Weighted clusters for the spin-1 Heisenberg model on a partly diamond-decorated lonsdaleite lattice, J = (0.5, 1, 0.3)

Spins 1 sit on the infinite lonsdaleite lattice with each bond of one kind replaced by a bonded pair of sites, each joined to both its ends. Its 3D cell has eight sites (A1 to A4, B1 to B4), and A2(−1,0,0) is A2 shifted by (−1,0,0) cells. Each cell's 16 bonds form three symmetry classes:
class 1, J₁ = 0.5: A1–A2, A1–A2(−1,0,0), A1–A2(0,1,0), A3–A4(0,0,1), A3–A4(−1,0,1), A3–A4(0,1,1) (original bonds, making sheets)
class 2, J₂ = 1: A1–B1, A1–B2, A2–B3, A2–B4, A3–B1, A3–B2, A4–B3, A4–B4 (making squares)
class 3, J₃ = 0.3: B1–B2, B3–B4 (making dimers)
H = Σ J Sᵢ·Sⱼ counts each bond once, with ħ = 1. Bound the ground-state energy per site, e.

Bounds are rounded outwards (lower ones down, upper ones up). Gaps and percentages come from the printed numbers.

Let c₁, c₂, c₃ be the means of ⟨S·S⟩ over each class. Then e = 0.375 c₁ + c₂ + 0.075 c₃. Adding angular momenta shows 2c₂ ≥ −3 on a two-arm star (A1, B1, B2), c₁ + 2c₂ ≥ −4 on a three-arm star (A1, A2, B1, B2) and 2c₂ + c₃ ≥ −3 on a triangle (A3, B1, B2). Multiplying by 0.05, 0.375 and 0.075 and summing gives e ≥ −1.8750.

Any state bounds e from above. These repeat a unit along the given cell vectors, perhaps with commuting or disjoint gates on top, so that interval arithmetic can evaluate them on the infinite lattice.
optimized unit | repeated by | e ≤
eight unentangled spins | (1,0,0) (0,1,0) (0,0,1) | −1.3 + 10⁻⁶
eight spins with 16 commuting gates exp(−iθSᶻSᶻ), one a bond, in local axes | (1,0,0) (0,1,0) (0,0,1) | −1.5288
two 8-site clusters | (1,2,0) (1,0,0) (0,0,1) | −1.5550
one 8-site cluster joined by two 3-site gates | (1,0,0) (0,1,0) (0,0,1) | −1.5655

For Anderson's cluster bound, spread one cell's total couplings, 3 for c₁, 8 for c₂ and 0.6 for c₃, over the matching terms in a cluster, to make an operator W. Averaged over its symmetry copies, ⟨W⟩ = 8e in the ground state, so e ≥ λ/8 for its lowest eigenvalue λ. The weights can be tuned, and other terms added with weights that cancel over equivalent places, since neither changes that average. These are five of 21 clusters tried with tuned weights, each the best trade-off of bound and simplicity in its size range, except IV, picked as a weaker contrast:
I, A1 with four of its five neighbours: A1, B1, B2, A2(−1,0,0), A2(0,1,0)
II, A1 with four of its five neighbours and one further site: A1, B1, B2, A3, A2(−1,0,0), A2(0,1,0)
III, a triangle with its four neighbours and one further site: A3, B1, B2, A1, A4(0,0,1), A4(−1,0,1), A4(0,1,1), A2
IV, a class-1 bond with four of its eight neighbours and two further sites: A1, A2, B1, B2, B3, B4, A3, A4
V, a class-3 bond with its two neighbours and six further sites: B1, B2, A1, A3, A2, A2(−1,0,0), A2(0,1,0), A4(0,0,1), A4(−1,0,1), A4(0,1,1)

The table has certified lower bounds on e, with the number of free weights in brackets. The gap is from a row's best bound to the best trial state's energy, relative to that energy's magnitude, 1.5655.
cluster | sites | bonds by class | equal weights | tuned weights | added pair terms | added four-site terms | gap | seconds
I | 5 | 2+2+1 | −1.7133 | none free | none free | none free | 9.4% | 0.1
II | 6 | 2+4+1 | −1.7269 | −1.6923 (1) | −1.6923 (2) | none free | 8.1% | 0.4
III | 8 | 4+4+1 | −1.6721 | −1.6617 (3) | −1.6540 (16) | −1.6539 (50) | 5.6% | 1
IV | 8 | 1+8+2 | −1.8137 | −1.7318 (1) | −1.7318 (2) | none free | 11% | 0.4
V | 10 | 6+4+1 | −1.6503 | none free | none free | not run | 5.4% | 1
The 6 sites of II beat the 8 of IV by 0.0395.

Number the sites of III from 1 to 8. Each row's terms share its weight evenly.
for | terms | equal weight | mean in a ground state of that W | tuned weight
c₁ | 1–5 | 0.75 | −0.996 | 0.9
c₁ | 1–6, 1–7 | 1.5 | −0.996 | 1.8
c₁ | 4–8 | 0.75 | −1.008 | 0.3
c₂ | 1–2, 1–3 | 4 | −1.331 | 5.8
c₂ | 2–4, 3–4 | 4 | −1.414 | 2.2
c₃ | 2–3 | 0.6 | 1.000 | 0.6
Equal weights let c₂ be −1.414 on 2–4 but −1.331 on the equivalent 1–2. Tuning gives these two terms the weights 1.1 and 2.9, and both means become −1.382 in a mixture of the tuned W's lowest states. For total Sᶻ = 2, 3, 4, 5, 6, W's lowest levels are −13.2938, −13.2938, −13.2938, −11.2306, −8.0628, and no other sector goes below the least of them. With these rounded weights, interval Cholesky factorization proves W ≥ −13.2938, so e ≥ −1.6618. The table's −1.6617 comes from a separate certificate, with the weights tuned to seven decimals.

That optimum still tells apart operators that the lattice makes equivalent. Added terms equalize the set below, the best of up to four tried, using two of the 13 further free weights.
added terms | mean beforehand | weight
S·S on 1–8 | −0.744 | 0.6
S·S on 4–5 | −0.898 | −0.2
S·S on 4–6, 4–7 | −0.898 | −0.4
The six earlier weights are now 1, 2.1, −0.1, 7.1, 0.9, 0.6. With this rounding, W ≥ −13.2331, so e ≥ −1.6542, a gain of 0.0076. The table's −1.6540 comes from a separate certificate, with all 16 free weights tuned to seven decimals.

The best lower bound is the table's entry for V with equal weights, whose certificate isn't printed. So −1.6503 ≤ e ≤ −1.5655, which is 0.2655 to 0.3503 below the unentangled state's −1.3.
uncertified mean | optimum of cluster V | best trial state | difference × coefficient in e
c₁ | −0.9159 | −0.7744 | 0.0531
c₂ | −1.3818 | −1.3501 | 0.0317
c₃ | 1.0000 | 0.9999 | −0.00001
The last column adds up to 0.0848, which is cluster V's gap.

Retuning cluster III, without added terms, at other values of J₁ gives these bounds, beside its uncertified means:
J₁ | e ≥ | c₁ | c₂ | c₃
−0.1 | −1.4384 | 0.34 | −1.49 | 1.00
0.1 | −1.4391 | −0.36 | −1.49 | 1.00
0.3 | −1.5304 | −0.78 | −1.43 | 1.00
0.7 | −1.8106 | −1.03 | −1.34 | 1.00
0.9 | −1.9693 | −1.08 | −1.31 | 1.00
1.3 | −2.3047 | −1.15 | −1.26 | 1.00
Used as a trial state at another J₁, the original ground state has energy e + (0.75 c₁)(J₁ − 0.5), which can't be below that row's bound. Since e ≤ −1.5655, J₁ = 1.3 gives c₁ ≥ (−2.3047 + 1.5655)/0.6 ≥ −1.232 and J₁ = 0.1 gives c₁ ≤ (−1.4391 + 1.5655)/(−0.3) ≤ −0.421.